Casimir inequalities for a spin-1 Heisenberg strip with four sites, one triangle and one pendant spin per cell

Each cell n ∈ ℤ has spins aₙ, bₙ, cₙ and dₙ of length 1 (ħ = 1), and

H = Σₙ [aₙ·bₙ + aₙ·cₙ + bₙ·cₙ + cₙ·dₙ + cₙ·aₙ₊₁].

Bound the ground-state energy per cell, e, in exact rationals by adding angular momenta.

Bounds and percentage ranges are rounded outwards (lower ends down, upper ends up). The gap and percentages come from the printed bounds.

Averaged over n, let x = ⟨aₙ·bₙ⟩, y = ⟨aₙ·cₙ⟩, z = ⟨bₙ·cₙ⟩, u = ⟨cₙ·dₙ⟩ and v = ⟨cₙ·aₙ₊₁⟩, so that e = x + y + z + u + v. A block here is two groups of spins, with one coupling inside each and one between them. The pairs in a group of total length A add up to [A(A + 1) − Σs(s + 1)]/2, and groups of lengths A ≥ B have a scalar product in [−B(A + 1), AB]. A block's lowest level is a linear inequality on the means, and a linear program combines these.

Single bonds give x ≥ −2, y ≥ −2, z ≥ −2, u ≥ −2 and v ≥ −2, so e ≥ −2 − 2 − 2 − 2 − 2 = −10.

Blocks of three spins:
- (a₁ + b₁ + c₁)² ≥ 0 puts its three pairs' sum at or above (0 − 3×2)/2, so x + y + z ≥ −3 (the last optimum had −6).
- c₁·(d₁ + a₂) ≥ −1×(2 + 1), so u + v ≥ −3 (was −4).
Then e = (x + y + z) + (u + v) ≥ −3 − 3 = −6. An optimal point is x = −1, y = −1, z = −1, u = −1, v = −2. Such blocks of four, five or six gain nothing in x, y, z, u and v alone.

Bring in the uncoupled p = ⟨bₙ·dₙ⟩, q = ⟨aₙ·dₙ⟩, r = ⟨bₙ·aₙ₊₁⟩ and t = ⟨aₙ·aₙ₊₁⟩, which must cancel in the end:
- With a₁ + b₁ + d₁ of length 0, 1, 2 or 3, 2 c₁·(a₁ + b₁ + d₁) + a₁·b₁ + a₁·d₁ + b₁·d₁ is at least 0 − 3 = −3, −4 − 2 = −6, −6 + 0 = −6 or −8 + 3 = −5, so x + 2y + 2z + 2u + p + q ≥ −6.
- With a₁ + b₁ + a₂ of length 0, 1, 2 or 3, 2 c₁·(a₁ + b₁ + a₂) + a₁·b₁ + a₁·a₂ + b₁·a₂ is at least 0 − 3 = −3, −4 − 2 = −6, −6 + 0 = −6 or −8 + 3 = −5, so x + 2y + 2z + 2v + r + t ≥ −6.
- With a₁ + b₁ of length 0, 1 or 2, −d₁·(a₁ + b₁) + a₁·b₁ is at least 0 − 2 = −2, −1 − 1 = −2 or −2 + 1 = −1, so x − p − q ≥ −2.
- With a₁ + b₁ of length 0, 1 or 2, −a₂·(a₁ + b₁) + a₁·b₁ is at least 0 − 2 = −2, −1 − 1 = −2 or −2 + 1 = −1, so x − r − t ≥ −2.
Then e = (1/4)(x + 2y + 2z + 2u + p + q) + (1/4)(x + 2y + 2z + 2v + r + t) + (1/4)(x − p − q) + (1/4)(x − r − t) + (1/2)(u + v) ≥ −3/2 − 3/2 − 1/2 − 1/2 − 3/2 = −11/2 = −5.5. An optimal point is x = −5/4, y = −1/4, z = −1, u = −3/2, v = −3/2, p = 1/4, q = 1/2, r = 1, t = −1/4.

All two-group blocks of up to six among seven consecutive spins (ordered a₁, b₁, c₁, d₁, a₂, …), with 24 unknowns, give e ≥ −5 from 4 inequalities, a separate certificate that is not printed. The uncoupled p, q, r and t were picked with hindsight, by trying subsets of the means in this program's certificate.

From above, take products of blocks in which two groups at full length are coupled to their least total spin. The projection theorem gives the moments, and a bond between blocks has their product. Periods of 1 and 2 cells were searched.
- Single spins, repeated every cell: point a₁, d₁ up and b₁, c₁ down. Then x = −1, y = −1, z = 1, u = −1 and v = −1, so e ≤ −3.
- Pairs, repeated every cell: couple a₁ with b₁ to a singlet, so that ⟨a₁·b₁⟩ = −2; likewise c₁ with d₁. Then x = −2, y = 0, z = 0, u = −2 and v = 0, so e ≤ −4.
- Up to five spins, repeated every cell: couple c₁ + b₂ (spin 2) with d₁ + a₂ (spin 2) to a singlet, so that, for example, ⟨c₁·d₁⟩ = −3/2. Then x = −3/2, y = 0, z = 0, u = −3/2 and v = −3/2, so e ≤ −9/2 = −4.5.

Numerically, locally translation-invariant density matrices on 7 spins certify e ≥ −4.872 (0.4 s for the best cluster tried), and a matrix-product state of bond dimension 32 certifies e ≤ −4.806 (4 s). The gap between the rational bounds −5 (from all two-group blocks) and −9/2 is 0.500, about 10% of |e| ≈ 4.806. By the numerical bounds, the rational lower bound's own error is 25 to 39% of that gap.

The matrix-product state has x = −1.277, y = −0.235, z = −0.584, u = −1.491, v = −1.219, p = 0.423, q = 0.194, r = 0.385 and t = 0.157 (uncertified). Its excess over −11/2 is the sum of each inequality's slack times its multiplier:

inequality | slack | multiplier | product
x + 2y + 2z + 2u + p + q ≥ −6 | 0.720 | 1/4 | 0.180
x + 2y + 2z + 2v + r + t ≥ −6 | 1.189 | 1/4 | 0.297
x − p − q ≥ −2 | 0.106 | 1/4 | 0.027
x − r − t ≥ −2 | 0.181 | 1/4 | 0.045
u + v ≥ −3 | 0.290 | 1/2 | 0.145

These products, from the rounded means, add up to 0.694.

With coupling J on the v bonds, e = x + y + z + u + Jv. Leaving out the uncoupled pairs, the inequalities above give:

J | optimal x, y, z, u, v | e ≥
0 to 1 | −1, −1, −1, −2, −1 | −5 − J
1 to 4 | −1, −1, −1, −1, −2 | −4 − 2J